Ising model on the centred rectangular lattice: how to share the energy among clusters

The infinite centred rectangular lattice consists of the integer points (x, y) with x + y even, with metric R² = x² + 2y². Each site has a spin σ = ±1, and H = Σ J σᵢσⱼ, counting each pair once, with couplings labelled by symmetry class.

class | R² | example | pairs per site
1 | 3 | (0,0) to (1,1) | 2
3 | 8 | (0,0) to (0,2) | 1
4 | 11 | (0,0) to (3,1) | 2

Bound the ground-state energy per site, E₀, for (J₁, J₃, J₄) = (4, −1, −1), (6, 3, −2) and (10, 1, −8).

With spatial averages C = ⟨σᵢσⱼ⟩, the energy per site is E = 2J₁C₁ + J₃C₃ + 2J₄C₄. If a cluster's energy ε averages to E over its symmetry images, then E₀ ≥ min ε. Equal shares divide each coefficient by the number of such terms in the cluster. Optimized shares, from a linear program, move weight between terms that are congruent under the lattice's symmetries. Consistent marginals also allow differences of congruent products that are not in H, which average to zero too. Every bound is checked exactly on all states. The clusters need not be nested, and a site's letter also stands for its value.

sites | cluster | terms in C₁, C₃, C₄ | states up to symmetry
4 | a (0,0), b (1,1), c (3,1), d (0,2) | 2, 1, 2 | 12
6 | a (0,0), b (2,0), c (−1,1), d (3,1), e (0,2), f (2,2) | 4, 2, 4 | 24
8 | a (−2,0), b (0,0), c (2,0), d (−1,1), e (1,1), f (−2,2), g (0,2), k (2,2) | 8, 3, 4 | 84
10 | a (−2,0), b (0,0), c (2,0), d (−3,1), e (−1,1), f (1,1), g (3,1), k (−2,2), l (0,2), m (2,2) | 12, 3, 8 | 312
12 | a (0,−2), b (2,−2), c (−1,−1), d (1,−1), e (3,−1), f (0,0), g (2,0), k (−1,1), l (1,1), m (3,1), o (0,2), p (2,2) | 16, 7, 8 | 1104

The 4-site cluster can be checked by hand. The table below lists its states up to symmetry and a flip of all spins, with their sums of the terms in C₁, C₃, C₄, and their energies.
For (4, −1, −1), equal shares for (C₁, C₃, C₄) are (4, −1, −1), which gives ε₁ ≥ −11.
For (6, 3, −2), equal shares are (6, 3, −2), which gives ε₂ ≥ −13.
For (10, 1, −8), equal shares are (10, 1, −8), which gives ε₃ ≥ −35.

abcd | sums of its terms | ε₁ | ε₂ | ε₃
++++ | 2, 1, 2 | 5 | 11 | 5
+++− | 0, −1, 0 | 1 | −3 | −1
++−+ | 2, 1, −2 | 9 | 19 | 37
++−− | 0, −1, 0 | 1 | −3 | −1
+−++ | −2, 1, 2 | −11 | −13 | −35
+−−+ | −2, 1, −2 | −7 | −5 | −3

For (4, −1, −1), take σ = −1 only where x ≡ 0 mod 2 (2-site cell). Its moments (C₁, C₃, C₄) are (−1, 1, −1), so E₀ ≤ −7. The table gives a lowest state of each cluster under equal shares, and its lower bounds. Gaps, in brackets, are relative to the ordering energy (a uniformly random configuration’s energy minus this one’s), 7. Consistent marginals gain nothing over optimized shares on these clusters. An entry “same” repeats the bound to its left.

sites | lowest state | equal | optimized
4 | +−++ | −11 (57%) | same
6 | +−−++− | −11 (57%) | same
8 | +++−−+++ | −7 | same
10 | ++−−−++++− | −22/3 (4.8%) | −7
12 | ++−−−++−−−++ | −7 | same

So E₀ = −7. On 10 sites equal shares pick ++−−−++++−, which, averaged over the cluster's symmetries, gives ⟨be⟩ = 0 but ⟨ad⟩ = −1, although these are congruent.

For (6, 3, −2), take σ = −1 only where 3x − y ≡ 0, 2 mod 8 (4-site cell). Its moments are (−1/2, 0, 1/2), so E₀ ≤ −8. Gaps, in brackets, are relative to the ordering energy, 8. Consistent marginals gain nothing over optimized shares on these clusters.

sites | lowest state | equal | optimized
4 | +−++ | −13 (63%) | same
6 | +−−++− | −13 (63%) | same
8 | ++−−++−− | −9 (13%) | −8
10 | ++−−−+++−− | −9 (13%) | −8
12 | +−−++−−++−−+ | −59/7 (5.4%) | −8

So E₀ = −8. On 8 sites equal shares pick ++−−++−−, which gives ⟨bg⟩ = −1 but ⟨af⟩ = 1.

For (10, 1, −8), take σ = +1 only where x ≡ 0 mod 3 (3-site cell). Its moments are (−1/3, 1, 1), so E₀ ≤ −65/3. Gaps, in brackets, are relative to the ordering energy, 65/3. Consistent marginals gain nothing over optimized shares on these clusters.

sites | lowest state | equal | optimized
4 | +−++ | −35 (62%) | same
6 | +−−++− | −35 (62%) | same
8 | ++−−++−− | −77/3 (18%) | −65/3
10 | ++−+−++++− | −65/3 | same
12 | +−−+++−−−++− | −177/7 (17%) | −65/3

So E₀ = −65/3. On 8 sites equal shares pick ++−−++−−, which gives ⟨bd⟩ = 0 but ⟨ad⟩ = −1.

The linear programs for the two largest clusters took 0.1 s on 10 sites and 0.4 s on 12 sites.